Closing an energy window from both sides: 7 electrons in 8 orbitals of Cr(NO)N⁻ with its Cr–N2 bond stretched to 2.40 Å

Cr(NO)N⁻, linear at the metal, with its Cr–N2 bond stretched from 1.69 to 2.40 Å. It lies along z. Bond lengths in Å: N2–O 1.17; Cr–N4 1.60. We keep 7 electrons in 8 localized ROHF/def2-SVP orbitals of the sextet, and freeze the other 40. Filled in the mean field: 1 = πy(Cr–N4). Half filled: 2 = dxy(Cr), 3 = dx²−y²(Cr), 4 = sd(Cr), 5 = πx*(N2–O), 6 = πy*(N2–O). Empty: 7 = πy*(Cr–N4), 8 = outer hybrid(Cr). Outer orbitals lie beyond the valence shells.

H = Σ h_pq E_pq + ½ Σ (pq|rs)(E_pq E_rs − δ_qr E_ps), where E_pq = a_p†a_q + b_p†b_q, and a and b annihilate up and down electrons. Our bounds are for this finite model, defined by these rounded integrals, with h_pq = h_qp, (pq|rs) = (qp|rs) = (rs|pq) and all others zero. Repulsion integrals under 3 were replaced by their mean field. All energies are in millihartree.
h11 = −2126, h22 = −2817, h33 = −2817, h44 = −2264, h55 = −1487, h66 = −1488, h77 = −2350, h88 = −1448, h16 = 37, h17 = −462, h18 = −55, h34 = 13, h67 = 98, h68 = −27, h78 = −48
(11|11) = 490, (11|22) = 417, (11|33) = 417, (11|44) = 367, (11|55) = 150, (11|66) = 151, (11|77) = 476, (11|88) = 259, (22|22) = 794, (22|33) = 760, (22|44) = 529, (22|55) = 202, (22|66) = 202, (22|77) = 584, (22|88) = 338, (33|33) = 794, (33|44) = 529, (33|55) = 202, (33|66) = 202, (33|77) = 584, (33|88) = 338, (44|44) = 439, (44|55) = 188, (44|66) = 188, (44|77) = 457, (44|88) = 301, (55|55) = 523, (55|66) = 483, (55|77) = 189, (55|88) = 247, (66|66) = 523, (66|77) = 191, (66|88) = 257, (77|77) = 575, (77|88) = 304, (88|88) = 305
(12|12) = 9, (13|13) = 9, (14|14) = 11, (17|17) = 155, (18|18) = 14, (23|23) = 17, (24|24) = 24, (27|27) = 21, (28|28) = 9, (34|34) = 24, (37|37) = 21, (38|38) = 9, (47|47) = 10, (48|48) = 34, (56|56) = 20, (58|58) = 3, (67|67) = 10, (68|68) = 36, (78|78) = 22
(11|16) = 9, (11|17) = −42, (11|18) = −20, (11|34) = −6, (11|67) = −28, (11|68) = 15, (11|78) = 56, (22|16) = −10, (22|17) = 178, (22|18) = 33, (22|67) = −34, (22|68) = 27, (22|78) = 31, (33|16) = −10, (33|17) = 178, (33|18) = 33, (33|67) = −34, (33|68) = 27, (33|78) = 31, (44|16) = −4, (44|17) = 97, (44|18) = 17, (44|67) = −25, (44|68) = 22, (44|78) = 21, (55|16) = −11, (55|17) = 32, (55|67) = 38, (55|68) = −75, (55|78) = −32, (66|16) = −11, (66|17) = 33, (66|67) = 43, (66|68) = −84, (66|78) = −35, (77|17) = 68, (77|34) = −9, (77|67) = −33, (77|68) = 18, (77|78) = 48, (88|16) = −5, (88|17) = 49, (88|18) = 8, (88|34) = −11, (88|67) = −6, (88|68) = 7, (88|78) = −13
(12|27) = 13, (12|28) = 3, (13|37) = 13, (13|38) = 3, (13|48) = −3, (14|38) = −3, (14|47) = 4, (14|48) = 10, (16|17) = −12, (16|78) = 4, (17|18) = 38, (17|34) = −5, (17|67) = −4, (17|68) = 8, (17|78) = −17, (18|78) = −3, (37|47) = 3, (37|48) = 3, (38|48) = −12, (46|48) = 6, (56|57) = 3, (56|58) = −4, (67|68) = −16, (67|78) = −6, (68|78) = 4

We want a narrow window on the energy E of the lowest sextet. Is the lower bound or the trial state more at fault? The variational 2-RDM (two-electron reduced density matrix) lower bound, or bootstrap, is a semidefinite program. Its unknowns are the one- and two-body moments (expectation values), and it minimizes ⟨H⟩ under conditions that the true state meets. The moments that it finds, the minimizer, need not be those of any state. They can be taken real, and averaged over spin rotations and the changes of orbitals' signs that leave H unchanged. For an open shell, averaging over rotations makes the program smaller but the bound weaker. We start with the sum rules ⟨N⟩ = 7, ⟨E_pq N⟩ = 7⟨E_pq⟩ and ⟨S²⟩ = 35/4, and with ⟨O†O⟩ ≥ 0 for every O that removes two electrons (the P condition), adds two (Q) or moves one (G). At each step we try further conditions, going on to larger ones, up to a limit, if none gains much. We shortlist them by their results, and from that list keep the cheapest that gains at least three quarters as much as the best. We then try some larger trial states, and take the smallest that would gain more than that condition did. As if full CI were out of reach, we allow at most 183 coefficients.

For orbital 1, say, n1 = E11, m1 = 2 − n1, q1 = n1 − 1, S1 is its spin, and z1, s1 and d1 project on zero, single and double occupation. A configuration lists the number of electrons in each orbital. The upper bound comes from a cheap configuration-interaction (CI) trial state, here CI in the configurations 21111100, 01111120, 11111110, 01111111, 11111101 and 01111210, at −8312.214. Its main configurations, with their weights rounded down, are 21111100 87.6%, 01111120 6.3%, 11111110 5.4%, 01111111 0.28%, 11111101 0.13%, 01111210 0.09%. We start from the minimizer's likeliest configuration, and add others, now and later, in order of their gains in perturbation theory. Numbers are computed in floating point unless they are called proved. Proved bounds are rounded outwards. Unproved energies and gains can be off by 1 in their last digit, as we round them so that they add up. Working uses the printed numbers, an expectation value given without working uses the unrounded moments, and a 0 may be a small number rounded.

Step 1. P, Q and G give −8321.829, which leaves a gap of 9.615. We show a few of the moments, rounded, in units of 10⁻⁴. We mostly pick ones that differ a lot from the trial state's, or that a test below depends on.
moment | meaning | trial state | minimizer
d7 | πy*(Cr–N4) doubly occupied | 637 | 887
m1n7 | holes in πy(Cr–N4) times electrons in πy*(Cr–N4) | 3172 | 3921
S1·S4 | spin correlation of πy(Cr–N4) and sd(Cr) | −121 | 274
S1·S6 | spin correlation of πy(Cr–N4) and πy*(N2–O) | −35 | −749
S4·S7 | spin correlation of sd(Cr) and πy*(Cr–N4) | 106 | 413
S6·S7 | spin correlation of πy*(N2–O) and πy*(Cr–N4) | 130 | −476
E71² | a pair from πy(Cr–N4) to πy*(Cr–N4) | −4725 | −5412
Against the trial state, the minimizer changes the terms of H that move no electrons by +10.84. Among the others, it saves most on moving a pair from πy(Cr–N4) to πy*(Cr–N4) (−10.64), then an electron from πy*(N2–O) to πy*(Cr–N4) (−4.64).

Erdahl's T1 condition is ⟨O†O + OO†⟩ ≥ 0 for any sum O of products of three annihilators. The three-body terms cancel. T2 is like T1, but for products of a creator followed by two annihilators. The negative eigenvalues of the whole T1 matrix, over spin orbitals, add up to −10622 in those units, with most weight on products of the orbitals 167 (13%), 157 (9%), 147 (9%) and 127 (6%). Those of T2 add up to −40746, led by 1†16 (4%), 6†17 (3%), 7†67 (3%) and 1†15 (3%).

To find the numbered tests, we scan thousands of simple inequalities at the minimizer, and pick a few that it breaks, favouring short ones with a large estimated gain.

(1) The spin of sd(Cr) can couple to πy*(Cr–N4) only while that holds one electron, and S4·S7 is −¾ in a singlet and ¼ in a triplet. So S4·S7 ≤ ¼ s7.
⟨¼ s7 − S4·S7⟩ = ¼(375) − 413 ≈ −319, which is impossible. The trial state gives 40.

(2) An odd number of electrons in πy(Cr–N4), sd(Cr) and πy*(Cr–N4) leaves a net spin. With Y = m1 − q4 − n7 and T = S1 − S4 + S7, Y + 2Tz is odd, so its square is at least 1, and averaging over rotations gives 3Y² + 4T² ≥ 3.
⟨Y²⟩ = ⟨1 + m1 + n7 + 2 z1 − s4 + 2 d7 − 2 m1q4 − 2 m1n7 + 2 q4n7⟩ = 10000 + 2208 + 2150 + 2(893) − 9934 + 2(887) − 2(205) − 2(3921) + 2(210) = 152
⟨T²⟩ = ⟨¾ s1 + ¾ s4 + ¾ s7 − 2 S1·S4 + 2 S1·S7 − 2 S4·S7⟩ = ¾(422) + ¾(9934) + ¾(375) − 2(274) + 2(−7) − 2(413) ≈ 6660
⟨3Y² + 4T² − 3⟩ = 3(152) + 4(6660) − 30000 = −2904, which is impossible. The trial state gives 3989.

T2′ extends T2 by letting each of its two squares add its own single annihilators, on any of the same orbitals, to O. Braces limit O to some orbitals. Three sets in braces give the orbitals for each of O's three factors. Doublet or quartet limits O to that spin. We can ask that a few orbitals have a positive reduced density matrix, with only the electron numbers and spins that the other orbitals can complete. Its higher moments are new unknowns, shared with any other condition on those orbitals.
A condition's cost is its number of Lagrange multipliers: one for an equation or inequality, and r(r + 1)/2 for each spin block with r rows, which makes 6304 for P, Q and G. Its least eigenvalue is that of its matrix at the current minimizer, in the moments' units, with a row for each distinct product of operators. Its gain is the rise in the bound when we add it and solve again. A density matrix has a row for each allowed state. Higher moments are chosen to make the least eigenvalue as large as possible, even where kept conditions share them.
To search for good orbitals for a type of condition, we estimate the gains of many choices, solve with up to three of the most promising, and list the best. Other candidates may just take the orbitals of a numbered test. In all we solve with 8 conditions, and list 6.
condition | cost | least eigenvalue | gain
(1) alone | 1 | – | 0.495
T2′ on {1,7}†{4}{1,7} | 115 | −458 | 1.058
(2) for every choice of orbitals | 168 | – | 0.358
density matrices of {1,2,7}, {1,4,7} and {2,4,7} | 228 | −70 | 3.200
doublet T1 on {1,7}{3,4,5}{1,2,4,7} | 595 | −495 | 3.558
quartet T1 on {1,3,4,5,6,7,8} | 630 | −321 | 0.168
We keep the density matrices of {1,2,7}, {1,4,7} and {2,4,7}, and the gap falls to 6.415.

We can also lower the upper bound. The trial state has 21 coefficients, one for each spin-adapted configuration, and we try some with more.
trial state | coefficients | fall in energy
CI with a fixed number of electrons in each group of orbitals (2 in {1,7}, 2 in {2,6}, 2 in {3,4}, 1 in {5,8}) | 24 | −3.955
the same CI with 21111010 and 11111011 added | 28 | 0.338
the same CI with 21111010, 11111011, 01111102 and 21001111 added | 30 | 0.436
CI with at most five singly occupied orbitals | 168 | −13.954
The condition gained more, so the trial state stays.

Step 2.
moment | meaning | trial state | minimizer
m1q3 | holes in πy(Cr–N4) times excess electrons in dx²−y²(Cr) | 0 | −387
q3n7 | excess electrons in dx²−y²(Cr) times electrons in πy*(Cr–N4) | 0 | −375
S1·S5 | spin correlation of πy(Cr–N4) and πx*(N2–O) | −32 | 291
S6·S7 | spin correlation of πy*(N2–O) and πy*(Cr–N4) | 130 | −283
E71² | a pair from πy(Cr–N4) to πy*(Cr–N4) | −4725 | −5111

The negative eigenvalues of T1 add up to −7109, led by 157 (12%), 137 (6%), 337 (5%) and 167 (5%). Those of T2 add up to −28287, led by 7†57 (3%), 5†17 (3%), 1†15 (3%) and 7†37 (2%).

(3) An orbital that is empty or doubly occupied acts as a spin ½ (Anderson's pseudospin), which adding a pair flips. W = ¼[(n1 − 1)(n3 − 1) − (E13² + E31²)] is a product of the pseudospins of πy(Cr–N4) and dx²−y²(Cr). It is ¼ or −¾ if neither is singly occupied, and otherwise 0. So W ≤ ¼(1 − s3).
⟨¼(1 − s3) − W⟩ = ⟨¼ − ¼ q3 − ¼ s3 + ¼ m1q3 + ½ E31²⟩ = 2500 − ¼(1) − ¼(9952) + ¼(−387) + ½(−6) = −88, which is impossible. The trial state gives 0.

(4) An odd number of electrons in πy*(Cr–N4) leaves a net spin. With Y = 2 q3 + n7 − 1 and T = S7 + 2 S8, Y + 2Tz is odd, so 3Y² + 4T² ≥ 3.
⟨Y²⟩ = ⟨5 − 4 q3 − n7 − 4 s3 + 2 d7 + 4 q3n7⟩ = 50000 − 4(1) − 2019 − 4(9952) + 2(762) + 4(−375) = 8193
⟨T²⟩ = ⟨¾ s7 + 3 s8 + 4 S7·S8⟩ = ¾(495) + 3(71) + 4(−34) ≈ 448
⟨3Y² + 4T² − 3⟩ = 3(8193) + 4(448) − 30000 = −3629, which is impossible. The trial state gives 175.

We solve with 12 conditions, and list 8.
condition | cost | least eigenvalue | gain
(3) alone | 1 | – | 0.438
(4) alone | 1 | – | 0.582
T1 on {1,3,7} | 37 | −177 | 1.531
density matrix of {1,3,7} | 76 | −32 | 2.087
(4) for every choice of orbitals | 336 | – | 0.586
doublet T1 on {1,3}{3,5}{1,4,7,8} | 351 | −431 | 1.582
doublet T1 on {1,7}{3,4,5}{1,2,4,7} | 595 | −437 | 2.013
quartet T1 on {1,2,3,4,5,6,7} | 630 | 19 | 0.000
We keep the density matrix of {1,3,7}, and the gap falls to 4.328.

trial state | coefficients | fall in energy
the same CI with 21111010 and 11111011 added | 28 | 0.338
the same CI with 21111010, 11111011, 01111102 and 21001111 added | 30 | 0.436
the same CI with 21111010, 11111011, 01111102, 21001111, 11201101, 01111021, 11021101 and 21111001 added | 34 | 0.557
multireference CISD (up to two electrons moved from 21111100 or 01111120) | 176 | 0.570
The condition gained more, so the trial state stays.

Step 3.
moment | meaning | trial state | minimizer
S1·S3 | spin correlation of πy(Cr–N4) and dx²−y²(Cr) | −245 | −379
S1·S5 | spin correlation of πy(Cr–N4) and πx*(N2–O) | −32 | 270
S5·S7 | spin correlation of πx*(N2–O) and πy*(Cr–N4) | 133 | 415
S6·S7 | spin correlation of πy*(N2–O) and πy*(Cr–N4) | 130 | −170
E76 | an electron from πy*(N2–O) to πy*(Cr–N4) | −77 | 13
Against the trial state, the minimizer changes the terms of H that move no electrons by +9.12. Among the others, it saves most on moving an electron from πy*(N2–O) to πy*(Cr–N4) (−2.95), then an electron from πy(Cr–N4) to πy*(Cr–N4) (−2.79), then a pair from πy(Cr–N4) to πy*(Cr–N4) (−2.69).

The negative eigenvalues of T1 add up to −5869, led by 157 (14%), 167 (11%), 137 (7%) and 147 (6%). Those of T2 add up to −24141, led by 1†15 (4%), 7†57 (3%), 5†17 (3%) and 1†16 (3%).

(5) The spin of πx*(N2–O) can couple to πy*(Cr–N4) only while that holds one electron. So S5·S7 ≤ ¼ s7.
⟨¼ s7 − S5·S7⟩ = ¼(548) − 415 = −278, which is impossible. The trial state gives 14.1.

(6) W = 3 S1·S3 + 2 S1·S2 vanishes unless πy(Cr–N4) has an unpaired electron. If only orbital 3 has one too, W ≥ −9/4, and if only 2 has, W ≥ −3/2. If both have, W is 5/4 in the quartet and −5/4 ± ½√7 in the doublets. So, rounding down, W ≥ −(21/8) s1.
⟨(21/8) s1 + 3 S1·S3 + 2 S1·S2⟩ = (21/8)(518) + 3(−379) + 2(−354) ≈ −485, which is impossible. The trial state gives 252. Mixing in 485/737 ≈ 66% of the trial state would repair it, so alone it can close at most that much of the gap.

We solve with 15 conditions, and list 9. From a long list like this one we also drop some at random, but never the best of all.
condition | cost | least eigenvalue | gain
(6) alone | 1 | – | 0.495
(5) alone | 1 | – | 0.094
(5) for every choice of orbitals | 56 | – | 0.248
density matrix of {1,5,7} | 76 | −64 | 0.353
density matrix of {1,2,3} | 76 | −7.3 | 0.783
T1 on {1,7}{5,6}{1,6,7} | 115 | −397 | 0.773
density matrices of {1,2,5}, {1,5,7} and {3,5,7} | 228 | −64 | 0.508
doublet T1 on {1,7}{3,4,5}{1,2,4,7} | 595 | −391 | 0.810
T1 on {1,2,5,6,7,8} | 2695 | −413 | 1.678
We keep T1 on {1,2,5,6,7,8}, and the gap falls to 2.650.

trial state | coefficients | fall in energy
the same CI with 21111010 and 11111011 added | 28 | 0.338
the same CI with 21111010, 11111011, 01111102, 21001111, 11201101, 01111021, 11021101 and 21111001 added | 34 | 0.557
CISD (up to two electrons moved from 21111100) | 136 | 0.505
multireference CISD (up to two electrons moved from 21111100 or 01111120) | 176 | 0.570
The condition gained more, so the trial state stays.

Step 4.
moment | meaning | trial state | minimizer
S1·S3 | spin correlation of πy(Cr–N4) and dx²−y²(Cr) | −245 | −422
S1·S5 | spin correlation of πy(Cr–N4) and πx*(N2–O) | −32 | 34
S3·S5 | spin correlation of dx²−y²(Cr) and πx*(N2–O) | 2458 | 2499
S3·S7 | spin correlation of dx²−y²(Cr) and πy*(Cr–N4) | 53 | −29
E71 | an electron from πy(Cr–N4) to πy*(Cr–N4) | 994 | 988

The negative eigenvalues of T1 add up to −3256, led by 137 (14%), 147 (10%), 136 (8%) and 135 (8%). Those of T2 add up to −13741, led by 7†37 (4%), 3†17 (3%), 1†13 (3%) and 7†47 (3%).

(7) While πx*(N2–O) holds one electron, the other orbitals have spin 2 or 3, to make 5/2 in all. Then S5·S = ½(S² + S5² − (S − S5)²) is 7/4 or −5/4. So S5·S ≤ (7/4) s5.
⟨S5·S⟩ = ⟨¾ s5 + S1·S5 + S2·S5 + S3·S5 + S4·S5 + S5·S6 + S5·S7 + S5·S8⟩ = ¾(9993) + 34 + 2426 + 2499 + 2499 + 2489 + 141 + 7 ≈ 17590
⟨(7/4) s5 − S5·S⟩ = (7/4)(9993) − 17590 ≈ −102, which is impossible. The trial state gives 0.

We solve with 9 conditions, and list 7.
condition | cost | least eigenvalue | gain
(7) alone | 1 | – | 0.237
(7) for every choice of orbitals | 8 | – | 0.476
doublet T1 on {1,7}{3,4,5}{1,2,4,7} | 595 | −219 | 0.609
doublet T1 on {1,3,6}{3,4,5}{3,6,7} | 741 | −183 | 1.008
density matrices of {1,3,5,6} and {3,4,6,7} | 744 | −15 | 1.087
quartet T1 | 1596 | −79 | 0.053
T2′ on {1,3,5,6,7}†{3,7}{1,3,4} | 2603 | −317 | 1.016
We keep doublet T1 on {1,3,6}{3,4,5}{3,6,7}, and the gap falls to 1.642.

trial state | coefficients | fall in energy
the same CI with 21111010 and 11111011 added | 28 | 0.338
the same CI with 21111010, 11111011, 01111102 and 21001111 added | 30 | 0.436
the same CI with 21111010, 11111011, 01111102, 21001111, 11201101, 01111021, 11021101 and 21111001 added | 34 | 0.557
CISD (up to two electrons moved from 21111100) | 136 | 0.505
The condition gained more, so the trial state stays.

We stop here, at our limit of four steps.

These four additions cost 3740. Leaving out each addition in turn would lose 1.458, 1.509, 1.763 and 1.008. For comparison, with the last trial state, P, Q and G would leave 1.428 with all of T1 at a cost of 15792, or 0.637 with all of T2′ at a cost of 164856.

For the member of the multiplet with Sz = S, which S₊ annihilates, instead of the average over rotations, P, Q and G alone would cost 18200 and leave an energy gap of 0.600.

For the conditions that we kept, the Lagrange multipliers write H as a constant plus terms with nonnegative expectation values (a sum-of-squares certificate, too long to print). Rounding them and the trial state, checking in exact arithmetic and rounding the result outwards proves −8313.856 ≤ E ≤ −8312.213.
Evaluating the certificate in the trial state shows where the remaining gap is, rounded so as to add up: 0.136 in P, 0.004 in Q, 1.115 in G, 0.041 in the density matrices of {1,2,7}, {1,4,7} and {2,4,7}, 0.032 in the density matrix of {1,3,7}, 0.189 in T1 on {1,2,5,6,7,8} and 0.125 in doublet T1 on {1,3,6}{3,4,5}{3,6,7}. Full CI, which is affordable here, gives −8312.784, so 0.570 of the gap is the trial state's own error.